Rabi model with a Stark term: which of two sectors lies lower

A doublet (σz = ±1, σ₊ = σ₋† = |↑⟩⟨↓|) couples to an untruncated oscillator a. In units of a's quantum,
H = a†a + 0.5σz − 0.1σz a†a + 0.2(a + a†)(σ₊ + σ₋).
E₁ is the lowest energy among the states that H connects to |0,↓⟩ (no quanta), and E₂ the same for |0,↑⟩. Enclose E₂ − E₁.

Bounds are rounded outwards (lower ones down, upper ones up), and pivots are rounded down. Gaps come from the printed numbers.

First sector. aσ₊ annihilates |0,↓⟩, and a†σ₊ and a†σ₋ alternately generate |0,↓⟩, |1,↑⟩, |2,↓⟩, |3,↑⟩, |4,↓⟩, …. In this chain d(n) = ⟨n|H|n⟩ and β(n) = ⟨n−1|H|n⟩², counting sites from 0.
|2j,↓⟩: d(2j) = 2j − 0.5 + 0.1(2j) = 2.2j − 0.5, β(2j) = 0.04(2j).
|2j+1,↑⟩: d(2j+1) = (2j+1) + 0.5 − 0.1(2j+1) = 1.8j + 1.4, β(2j+1) = 0.04(2j+1).
Thus d = −0.5, 1.4, 1.7, 3.2, 3.9, 5, 6.1, 6.8, … and β = 0, 0.04, 0.08, 0.12, 0.16, 0.2, 0.24, 0.28, ….

Second sector. aσ₋ annihilates |0,↑⟩, and a†σ₋ and a†σ₊ alternately generate |0,↑⟩, |1,↓⟩, |2,↑⟩, |3,↓⟩, |4,↑⟩, ….
|2j,↑⟩: d(2j) = 2j + 0.5 − 0.1(2j) = 1.8j + 0.5, β(2j) = 0.04(2j).
|2j+1,↓⟩: d(2j+1) = (2j+1) − 0.5 + 0.1(2j+1) = 2.2j + 0.6, β(2j+1) = 0.04(2j+1).
Thus d = 0.5, 0.6, 2.3, 2.8, 4.1, 5, 5.9, 7.2, … and β = 0, 0.04, 0.08, 0.12, 0.16, 0.2, 0.24, 0.28, ….

In the first sector, ψ = (10, −1) has Σψ² = 101 and Σdψ² = −50 + 1.4 = −48.6, and the links subtract 2(10√0.04) ≥ 4, so ⟨H⟩ ≤ (−48.6 − 4)/101 ≤ −0.52. For any weight q > 0, a link can lower the energy by at most qψ(n)² + (β/q)ψ(n−1)², by a completed square. So H ≥ diag R, with R(n) = d(n) − q(n) − β(n+1)/q(n+1) and q(0) = 0. In the second sector, q(2j) = 0.8(2j) and q(2j+1) = 0.8(2j+1) give
R(2j) = 1.8j + 0.5 − 0.8(2j) − 0.05 = 0.2j + 0.45,
R(2j+1) = 2.2j + 0.6 − 0.8(2j+1) − 0.05 = 0.6j − 0.25.
Beyond site 3, R(n) ≥ R(4) = 0.85 ≥ x = 0.326, so there the pivots of H − x, eliminated inwards by p(n) = d(n) − x − β(n+1)/p(n+1), are at least q(n). From q(4) = 3.2, rounding down:
p(3): 2.474 − 0.16/3.2 → 2.424
p(2): 1.974 − 0.12/2.424 → 1.924
p(1): 0.274 − 0.08/1.924 → 0.232
p(0): 0.174 − 0.04/0.232 → 0.001
All are positive, so E₂ ≥ 0.326 > −0.52 ≥ E₁.

Conversely, for E₂, ψ = (10, −9, 1) has Σψ² = 182 and Σdψ² = 50 + 48.6 + 2.3 = 100.9, and the links subtract 2(90√0.04 + 9√0.08) ≥ 41.09, so ⟨H⟩ ≤ (100.9 − 41.09)/182 ≤ 0.329. For E₁, q(2j) = 0.8(2j) and q(2j+1) = 0.8(2j+1) give
R(2j) = 2.2j − 0.5 − 0.8(2j) − 0.05 = 0.6j − 0.55,
R(2j+1) = 1.8j + 1.4 − 0.8(2j+1) − 0.05 = 0.2j + 0.55.
Beyond site 3, R(n) ≥ R(4) = 0.65 ≥ x = −0.523, and from q(4) = 3.2:
p(3): 3.723 − 0.16/3.2 → 3.673
p(2): 2.223 − 0.12/3.673 → 2.19
p(1): 1.923 − 0.08/2.19 → 1.886
p(0): 0.023 − 0.04/1.886 → 0.001
Hence 0.846 ≤ E₂ − E₁ ≤ 0.329 + 0.523 = 0.852.

With more digits, and the two gaps' sum relative to the splitting of about 0.848:
last site kept | E₁ | E₂ | both gaps/splitting | decided | time
1 | [−0.52138, −0.52082] | [0.323, 0.344] | 0.025 | yes | 6 ms
2 | [−0.5212272, −0.5212178] | [0.32707, 0.32753] | 5.5e-4 | yes | 6 ms
3 | [−0.521223878, −0.521223795] | [0.3270825, 0.3270918] | 1.1e-5 | yes | 5 ms
So 0.8483062 ≤ E₂ − E₁ ≤ 0.8483157 from the last row, against 1 without the coupling. The last row's upper states have ⟨a†a⟩ ≈ 0.0115 and ⟨σz⟩ ≈ −0.978, against ⟨a†a⟩ ≈ 0.443 and ⟨σz⟩ ≈ 0.152 (uncertified).

With the couplings scaled by λ:
λ | E₂ − E₁
0.25 | [0.980, 0.981]
0.5 | [0.940, 0.941]
0.75 | [0.895, 0.896]
1 | [0.848, 0.849]
1.25 | [0.800, 0.801]
1.5 | [0.752, 0.753]
2 | [0.657, 0.658]